A wire network of four cells at flux 3/8 per square

· 1 1 · ·
· 1 1 1 1
2 1 1 1 ·
· 3 4 1 ·

Equal digits mark the unit squares of one cell, and thin wires follow the cells' outlines. With f = 3/8 flux quanta per square, bound the lowest eigenvalue λ of (−i d/ds − a)², where a is the vector potential along a wire and junctions are Kirchhoff. In a superconductor, λ sets the Little–Parks shift of Tc.

Bounds are rounded outwards (lower ones down, upper ones up). Percentages come from the printed bounds.

From the picture's lower left corner, the junctions are at A(1, 2), B(1, 1), C(2, 1), D(2, 0), E(3, 0). A ring of length P whose flux is δ from an integer costs at least (2πδ/P)². Share out each wire's kinetic energy among rings:

cells enclosed | wires | P | flux | level | share | share×level ≥
2 | AB AB′ | 4 | 3/8 | 9π²/256 | 1/6 | 0.0578
3 | BC BD CD | 4 | 3/8 | 9π²/256 | 1/6 | 0.0578
4 | CD CE DE | 4 | 3/8 | 9π²/256 | 1/6 | 0.0578
1, 2, 3 | AB′ AE BD CD CE | 20 | 9/2 | π²/400 | 1/6 | 0.0041
1, 2, 4 | AB′ AE BC CD DE | 18 | 9/2 | π²/324 | 1/6 | 0.0050
1, 3, 4 | AB AE BD DE | 16 | 9/2 | π²/256 | 2/3 | 0.0257

No wire's shares may exceed 1 in all, and each wire collects share×level from every ring through it. The phase θ is for later.

wire | cells beside it | ℓ | θ = 2πf∫x dy | share used | cost per probability
AB | 1, 2 | 1 | −3π/4 | 5/6 | 0.0578 + 0.0257 = 0.0835
AB′ | 2 | 3 | 0 | 1/2 | 0.0578 + 0.0041 + 0.0050 = 0.0669
AE | 1 | 12 | −21π/2 | 1 | 0.0041 + 0.0050 + 0.0257 = 0.0348
BC | 1, 3 | 1 | 0 | 1/3 | 0.0578 + 0.0050 = 0.0628
BD | 3 | 2 | −3π/4 | 1 | 0.0578 + 0.0041 + 0.0257 = 0.0876
CD | 3, 4 | 1 | −3π/2 | 2/3 | 0.0578 + 0.0578 + 0.0041 + 0.0050 = 0.1247
CE | 1, 4 | 2 | −9π/4 | 1/3 | 0.0578 + 0.0041 = 0.0619
DE | 4 | 1 | 0 | 1 | 0.0578 + 0.0050 + 0.0257 = 0.0885

The cheapest wire bounds the whole, so λ ≥ 0.0348, set by AE. From above, London's trial state has constant modulus. If its phase winds (4, 0, 0, 0) times around the cells, its loop currents 2πj obey Kirchhoff's equations, with lengths as resistances and winding − flux as the source:

16j₁ − j₂ − j₃ − 2j₄ = 4 − 15/4
−j₁ + 4j₂ = −3/8
−j₁ + 4j₃ − j₄ = −3/8
−2j₁ − j₃ + 4j₄ = −3/8

Thus j ≈ (−0.0155, −0.0976, −0.1312, −0.1343), and Σj×(right side) ≈ 0.1323. Times 4π², over the total length 23, this gives λ ≤ 0.2271. The windings (4, 0, 1, 0) give the next-lowest value, 0.2539.

Solving on each wire gives an exact count. The levels below k² number Σ⌊kℓ/π⌋ plus the negative pivots of the Hermitian matrix with diagonal Σ cot kℓ and off-diagonals −Σexp(iθ)/sin kℓ.

Here every kℓ is below π, so only the pivots count.

k | pivots, A to E | count
0.2244 | 3.56, 8.56, 8.48, 8.57, 0.011 | 0
0.2245 | 3.55, 8.55, 8.47, 8.57, −0.017 | 1

The count gives 0.050355 ≤ λ ≤ 0.050401. The rings reach 69% of that upper bound, and London's exceeds it by 351%.

The three methods at this and other fields:

flux f | rings' bound, best shares | λ | London's bound | windings
1/20 | 0.0146 | 0.0248 to 0.0249 | 0.0272 | (1, 0, 0, 0)
1/10 | 0.00793 | 0.0158 to 0.0159 | 0.0177 | (1, 0, 0, 0)
1/5 | 0.0225 | 0.0414 to 0.0415 | 0.0706 | (2, 0, 0, 0)
3/10 | 0.0233 | 0.0488 to 0.0489 | 0.159 | (3, 0, 0, 0)
3/8 | 0.0364 | 0.050355 to 0.050401 | 0.228 | (4, 0, 0, 0)
2/5 | 0.0238 | 0.0498 to 0.0499 | 0.253 | (4, 0, 0, 1)
1/2 | 0.0376 | 0.0501 to 0.0502 | 0.279 | (5, 0, 0, 1)